Two spin-½ fermions in a row of four wells, in one dimension

Two spin-½ fermions (ħ = m = 1) move in the continuum on the whole line, in the potential v(x) = −4 exp(−(x + 3)²/0.5625) − 4 exp(−(x + 1)²/0.5625) − 4 exp(−(x − 1)²/0.5625) − 4 exp(−(x − 3)²/0.5625). They have the Rydberg-dressed repulsion w(r) = 1/[1 + (r/2)⁶]. E is the lowest singlet, and E′ the lowest triplet.

Bounds, including those on v and orbital energies, are rounded outwards (lower ones down, upper ones up). Gaps come from the printed numbers.

Cutting the line at ±7 with Neumann conditions can only lower E, and v ≥ −0.001 outside. With one or two particles out there, their repulsion dropped and the rest bounded as below, the energy is at least −2.780 − 0.001 = −2.781 or −2 × 0.001 = −0.002. So a lower bound for |x| < 7 holds on the whole line, up to −2.781.

Inside the cuts, orbitals 1 to 4 have energies of at least −2.780, −2.631, −2.417, −2.215. Dropping w gives E ≥ −2 × 2.780 = −5.560.

A preliminary trial state gives E ≤ −5.31. Bazley's inequality w ≥ P[P(w + c)⁻¹P]⁻¹P − c holds for any projection P and shift c > 0. If P keeps the orbital products with energy under the cutoff −5.31 + c, all others stay at or above −5.31, and a finite matrix gives the bound. For the orbitals (1,1) alone, ⟨w⟩ ≈ 0.596 would become 1/1.939 − 0.2 ≈ 0.316 at c = 0.2. The cutoff −5.11 keeps (1,1), (1,2), (1,3) and (2,2), where 1/(w + 0.2) ≈ [[1.939, 0, −0.840, −1.026], [0, 1.537, 0, 0], [−0.840, 0, 2.349, 1.246], [−1.026, 0, 1.246, 2.770]]. From unrounded entries and orbital energies, H becomes [[−5.083, 0, 0.143, 0.186], [0, −4.959, 0, 0], [0.143, 0, −4.807, −0.212], [0.186, 0, −0.212, −4.935]], which gives −5.323. The final trial state's main configurations in the first eight orbitals have these uncertified weights.
orbitals | energy | in that matrix's lowest state | in the final trial state
(1,1) | −2 × 2.780 = −5.560 | 0.4901 | 0.4682
(2,2) | −2 × 2.631 = −5.262 | 0.3259 | 0.3357
(1,3) | −2.780 − 2.417 = −5.197 | 0.1840 | 0.1933
(4,4) | −2 × 2.215 = −4.430 | left out | 0.0020
(2,4) | −2.631 − 2.215 = −4.846 | left out | 0.0004
(3,3) | −2 × 2.417 = −4.834 | left out | 0.0003
all others | – | under 0.0005 | 0.0001

Rayleigh–Ritz with walls at ±7 gives upper bounds, and gaps are relative to w's effect, 0.245.
c | cutoff | Neumann states | lower | upper | gap | time
0.2 | −5.11 | 4 | −5.323 | −5.310 | 5.3% | 40 ms
2 | −3.31 | 11 | −5.3154 | −5.3140 | 0.57% | 40 ms
5 | −0.31 | 49 | −5.314899 | −5.314815 | 0.034% | 50 ms
10 | 4.69 | 135 | −5.314877 | −5.314866 | 0.0045% | 60 ms
So −5.314877 ≤ E ≤ −5.314866. Removing one particle leaves one particle in [−2.77967, −2.77966], costing 2.535196 to 2.535217.

The same method encloses the other state.
state | bound without w (inside the cuts) | main orbitals and weight | lower | upper | minus E
lowest triplet | −5.411 | (1,2), 89% | −5.3091676 | −5.3091581 | [0.0056984, 0.0057189]

Other repulsions give:
w | E | E′ − E
0.1/[1 + (r/2)⁶] | [−5.50397, −5.50396] | [0.11107, 0.11109]
0.25/[1 + (r/2)⁶] | [−5.43836, −5.43835] | [0.06676, 0.06678]
0.5/[1 + (r/2)⁶] | [−5.37161, −5.37160] | [0.02710, 0.02712]
1.5/[1 + (r/2)⁶] | [−5.28815, −5.28814] | [0.00166, 0.00169]